Stability against breakup of charges (−1, −1, +2, +1) of masses (10, 10, 2, 1) in a plane

Four point charges move in a continuous plane, with H = Σ pᵢ²/2mᵢ + Σᵢ<ⱼ qᵢqⱼ/rᵢⱼ and ħ = 1. Particles 1 to 4 have charges −1, −1, +2, +1 and masses 10, 10, 2, 1. E is the bottom of the spectrum, at zero total momentum, with identical particles symmetric in space. Labels such as 13 name groups of particles. Is there a bound state, and by how much?

All bounds are rounded outwards (lower ones down, upper ones up). Percentages come from the printed numbers and, except the first trial function's, are rounded down.

By the HVZ theorem the continuum starts at the lowest breakup into two fragments. A trial energy proves binding only against lower bounds on those. A fragment with no attraction counts as 0, and a pair with attraction −g/r and ν = 1/mᵢ + 1/mⱼ has −2g²/ν. Triples are bounded below by a verified local energy (Barta) or by their pairs. Upper bounds come from Gaussians or from their own breakups. Rounded outwards:
13, 23: g = 2, ν = 0.6, energy [−13.333334, −13.333333]
14, 24: g = 1, ν = 1.1, energy [−1.818182, −1.818181]
123: [−21.799520, −21.684847], at least 62% below its pair 13
124: [−2.226940, −2.209945], at least 21% below its pair 14
134, 234: [−13.357120, −13.333333], not shown to be below its pair 13

The breakups, up to symmetry, are:
fragments | their charges | energy
123 + 4 | 0, +1 | [−21.799520, −21.684847]
13 + 24 | +1, 0 | [−15.151516, −15.151514]
134 + 2 | +2, −1 | [−13.357120, −13.333333]
124 + 3 | −1, +2 | [−2.226940, −2.209945]
12 + 34 | −2, +3 | 0
The lowest is 123 + 4.

A first trial function is exp(−Σ aᵢⱼrᵢⱼ²), with a₁₃ = a₂₃ = 12, a₁₄ = a₂₄ = 0.0087 and the rest zero. Its kinetic energy is Σaν ≈ (2 × 12 × 0.6 + 2 × 0.0087 × 1.1) ≈ 14.42. Each ⟨1/r⟩ is √(2π/Ω), where Ω is the pair's resistance in a network of conductances aᵢⱼ: Ω₁₂ = 0.1665, Ω₁₃ = Ω₂₃ = 0.08330, Ω₁₄ = Ω₂₄ = 57.51, Ω₃₄ = 57.51. The potential energy is 6.143 − 4 × 8.685 − 2 × 0.3305 + 2 × 0.3305 ≈ −28.60. The total, about −14.18, is 35% short of −21.799520.

Sums of such Gaussians, symmetrized and with every aᵢⱼ locally optimized as a random search adds terms, under a growing cap on their widths, give in ball arithmetic the upper bounds U. Margins are relative, and rounded down.
Gaussians | U | margin below −21.799520 | below −21.684847 (no proof) | seconds
1 | −17.7263 | −18.7% | −18.3% | 0.07
3 | −21.0349 | −3.51% | −3.00% | 0.2
8 | −21.6358 | −0.752% | −0.227% | 0.6
20 | −21.681096 | −0.544% | −0.0173% | 1.4
60 | −21.684358 | −0.529% | −0.00226% | 2.8
200 | −21.684821 | −0.527% | −1.20×10⁻⁴% | 8.1

The best U stays 2.6×10⁻⁵ above the fragments' upper bound, with ⟨r₃₄⟩ = 40 in the last trial state. So no binding is found, though these bounds don't exclude it. A separate splitting of H into triples gives E ≥ −22.477, so the binding energy is at most 0.793.